Barta's bound for the XXZ model on a 16-site fragment of the simple cubic lattice

For 16 spins 1/2, H = Σ (SᵢˣSⱼˣ + SᵢʸSⱼʸ + 2 SᵢᶻSⱼᶻ) over 25 bonds: 1–2, 1–4, 1–10, 2–3, 2–5, 2–11, 3–6, 3–12, 4–5, 4–7, 5–6, 5–8, 5–13, 6–9, 7–8, 7–14, 8–9, 8–15, 9–16, 10–11, 11–12, 11–13, 13–15, 14–15, 15–16. Bound the lowest energy E with total Sᶻ = 1, and the step from E to the lowest energy with Sᶻ = 2.

Bounds are rounded outwards (lower ones down, upper ones up) unless marked “about”, and the stars' minima are rounded down. Errors and the step's range come from the printed bounds.

Rotating the sublattice {1,3,5,7,9,11,15} by π about z (Marshall) makes every exchange element −1/2, so E ≥ min Hψ/ψ for any ψ > 0 on the 11,440 configurations with 7 spins down. If a counts antiparallel bonds, ψ = 1 has Hψ/ψ = 12.5 − 1.5a. As a is at most 25 and averages 25×2×7×9/(16×15) = 105/8, −25 ≤ E ≤ −7.187.

Take ψ = tᵃ with t = 1.4. Exchanging an antiparallel bond's spins adds −½t^(the change in a) to the diagonal energy. The worst configuration at each a:
a | configurations | down spins of the worst | Hψ/ψ
25 | 1 | {1,3,5,7,9,11,15} | −12.5 − ½(4t⁻³ + 8t⁻⁴ + 6t⁻⁵ + 5t⁻⁶ + 2t⁻⁷) ≥ −15.255
22 | 4 | {3,5,7,9,10,11,15} | −9.5 − ½(t³ + 3t⁻² + 5t⁻³ + 5t⁻⁴ + 4t⁻⁵ + 3t⁻⁶ + t⁻⁷) ≥ −13.818
21 | 16 | {1,3,5,7,9,11,14} | −8.5 − ½(t⁴ + 2t⁻¹ + t⁻² + 4t⁻³ + 6t⁻⁴ + 3t⁻⁵ + 3t⁻⁶ + t⁻⁷) ≥ −13.426
20 | 44 | {1,3,5,7,8,11,15} | −7.5 − ½(t⁵ + 1 + t⁻¹ + 4t⁻² + 3t⁻³ + 5t⁻⁴ + 4t⁻⁵ + t⁻⁶) ≥ −13.703
19 | 86 | {1,3,7,9,11,13,15} | −6.5 − ½(t⁶ + 10t⁻² + 8t⁻³) ≥ −14.274
18 | 226 | {1,2,3,7,9,11,15} | −5.5 − ½(t⁷ + 2 + 3t⁻¹ + 4t⁻² + 5t⁻³ + 3t⁻⁴) ≥ −15.165
17 | 449 | {1,3,7,8,9,11,13} | −4.5 − ½(t³ + 2t² + 3t + 2 + 5t⁻² + 4t⁻³) ≥ −12.937
16 | 798 | {3,7,9,10,11,13,15} | −3.5 − ½(t⁶ + t³ + t² + 2 + t⁻¹ + 5t⁻² + 5t⁻³) ≥ −13.161
15 | 1417 | {3,7…11,15} | −2.5 − ½(t⁷ + t³ + t² + 2 + 5t⁻¹ + 4t⁻² + t⁻³) ≥ −14.112
14 | 1876 | {1,2,3,7,9,11,14} | −1.5 − ½(t⁷ + t⁴ + 2t + 3 + 4t⁻¹ + 3t⁻²) ≥ −13.786
13 | 1937 | {1,2,3,5,7,8,9} | −0.5 − ½(2t⁶ + t² + 4t + 6t⁻²) ≥ −13.341
12 | 1824 | {7…12,15} | 0.5 − ½(t⁷ + t⁴ + 2t³ + 2t² + t + 3t⁻¹ + 2t⁻²) ≥ −13.678
11 | 1387 | {7…13} | 1.5 − ½(t⁶ + 3t³ + 4t² + 3t) ≥ −12.401
10 | 778 | {7…12,14} | 2.5 − ½(t⁵ + 2t⁴ + 3t³ + 3t² + t) ≥ −11.787
9 | 386 | {4…10} | 3.5 − ½(t⁶ + t⁵ + 2t⁴ + 2t³ + 2t² + t⁻¹) ≥ −11.857
8 | 162 | {1…6,13} | 4.5 − ½(t⁷ + 3t⁴ + 3t³ + t) ≥ −11.350
7 | 35 | {10…16} | 5.5 − ½(3t⁶ + 4t³) ≥ −11.283
6 | 8 | {1,2,4,5,10,11,13} | 6.5 − ½(3t⁵ + 3t⁴) ≥ −7.330
5 | 6 | {1,2,3,4,10,11,12} | 7.5 − ½(2t⁵ + t⁴ + 2t²) ≥ −1.760
So E ≥ −15.255. Raising t worsens the row a = 18, and lowering it a = 25. Numerically, those values of a hold 2.0% and 70% of the true state's weight.

For comparison, a star of d bonds with Sᶻ = m has its lowest level at −Δ/4 − ½√((d+1)²/4 + (Δ² − 1)m²) if |m| ≤ (d − 1)/2, where Δ = 2 is the zz coupling. Its polarized states, at Δd/4, lie higher. H is the sum of the stars of 3, 4 and 5 bonds around {1,3,5,7,9,11,15}, with the minima −0.5 − ½√(2² + 3×1²), −0.5 − ½√(2.5² + 3×1.5²) and −0.5 − ½√(3² + 3×2²), so E ≥ −4×1.823 − 2×2.303 − 2.792 = −14.69.

The eigenvector certifies −13.90840 ≤ E ≤ −13.90839. Barta's and Rayleigh's bounds, each optimized, with parameters counted after symmetry and errors relative to that upper end:
  tᵃ (1 parameter): −15.230 (9.5%) and −13.198 (5.1%)
  a factor per bond and site (15 parameters, 0.2 s): −14.117 (1.5%) and −13.621 (2.1%)
  + pairs at distance 2 (30 parameters, 0.7 s): −14.032 (0.89%) and −13.826 (0.59%)
  + all pairs (39 parameters, 0.7 s): −14.004 (0.69%) and −13.834 (0.53%)
Rayleigh's best t is about 1.979, and at its unrounded value Barta's bound is about −100.3.

With 6 spins down, such functions give [−11.652, −11.137]. So by them alone the step lies between −11.652 + 13.834 = 2.182 and −11.137 + 14.004 = 2.867. That sector's eigenvector certifies [−11.23478, −11.23477], and the two eigenvectors narrow the difference to [2.67361, 2.67363].